A polyomino of 13 squares in the magnetic field B = 1.5

· ■ ■ ■ ■
■ ■ ■ ■ ■
■ ■ ■ ■ ·

These unit squares have the origin at the picture's lower left corner. Bound the lowest eigenvalue λ₁ of the continuum (−i∇ − A)², with curl A = B and hard walls.

Bounds, including that on |A|, are rounded outwards (lower ones down, upper ones up). Percentages come from the printed bounds.

The flux is 1.5×13/2π = 3.10 quanta. Take A = B(−0.8y + 1.2, 0.2x − 0.5).

hull corner | A/B | squared
(5, 1) | (0.4, 0.5) | 0.41
(5, 3) | (−1.2, 0.5) | 1.69
(1, 3) | (−1.2, −0.3) | 1.53
(0, 2) | (−0.4, −0.5) | 0.41
(0, 0) | (1.2, −0.5) | 1.69
(4, 0) | (1.2, 0.3) | 1.53

So |A| ≤ 1.3B, and by the triangle inequality no √λₙ moves faster than 1.3 per unit of B. If the bound so carried for level n exceeds Ritz value n − 1, Lehmann–Goerisch restores tight lower bounds below n. Each step thus spends at least one level. At B = 0, where Lehmann–Goerisch starts the chain from Liu's bound on a higher level, 1.7849 ≤ λ₁ ≤ 1.7851. Each row carries one bound to the next field, checks it against the Ritz value below it, and encloses λ₁ there.

at the old B | new B | carried bound | Ritz | λ₁
λ₁₈ ≥ 23.09 | 0.16 | (√23.09 − 0.208)² ≥ 21.13 | λ₁₇ ≤ 20.96 | 1.789 to 1.790
λ₁₇ ≥ 20.81 | 0.22 | (√20.81 − 0.078)² ≥ 20.10 | λ₁₆ ≤ 19.99 | 1.793 to 1.794
λ₁₆ ≥ 19.96 | 0.33 | (√19.96 − 0.143)² ≥ 18.70 | λ₁₅ ≤ 18.63 | 1.804 to 1.805
λ₁₄ ≥ 18.49 | 0.42 | (√18.49 − 0.117)² ≥ 17.49 | λ₁₃ ≤ 17.34 | 1.816 to 1.817
λ₁₃ ≥ 17.28 | 0.58 | (√17.28 − 0.208)² ≥ 15.59 | λ₁₂ ≤ 15.49 | 1.844 to 1.845
λ₁₂ ≥ 15.40 | 0.69 | (√15.40 − 0.143)² ≥ 14.29 | λ₁₁ ≤ 14.16 | 1.868 to 1.869
λ₁₁ ≥ 14.13 | 0.76 | (√14.13 − 0.091)² ≥ 13.45 | λ₁₀ ≤ 13.40 | 1.885 to 1.887
λ₁₀ ≥ 13.38 | 0.95 | (√13.38 − 0.247)² ≥ 11.63 | λ₉ ≤ 11.59 | 1.942 to 1.943
λ₈ ≥ 11.46 | 1.07 | (√11.46 − 0.156)² ≥ 10.42 | λ₇ ≤ 10.37 | 1.983 to 1.984
λ₇ ≥ 10.28 | 1.28 | (√10.28 − 0.273)² ≥ 8.603 | λ₆ ≤ 8.516 | 2.067 to 2.068
λ₆ ≥ 8.500 | 1.43 | (√8.500 − 0.195)² ≥ 7.400 | λ₅ ≤ 7.343 | 2.135 to 2.136
λ₅ ≥ 7.304 | 1.5 | (√7.304 − 0.091)² ≥ 6.820 | λ₄ ≤ 6.191 | 2.16898 to 2.16911

After 12 steps with 1191 quintic functions (2.2 s), 2.16898 ≤ λ₁ ≤ 2.16911, a width of 0.034% of the magnetic shift, which is about 2.16911 − 1.7849 = 0.38421. Also 3.317 ≤ λ₂ ≤ 3.319 and 4.802 ≤ λ₃ ≤ 4.804. The Landau bound λ₁ ≥ B reaches 69% of λ₁, and the diamagnetic bound, which is the field-free 1.7849, reaches 82%. Uncertified, the field-free state has the position covariance C ≈ [0.561, 0.088; 0.088, 0.292], so its shift B² det C/tr C ≈ 0.412 in the best linear gauge is 1.07 times the true one.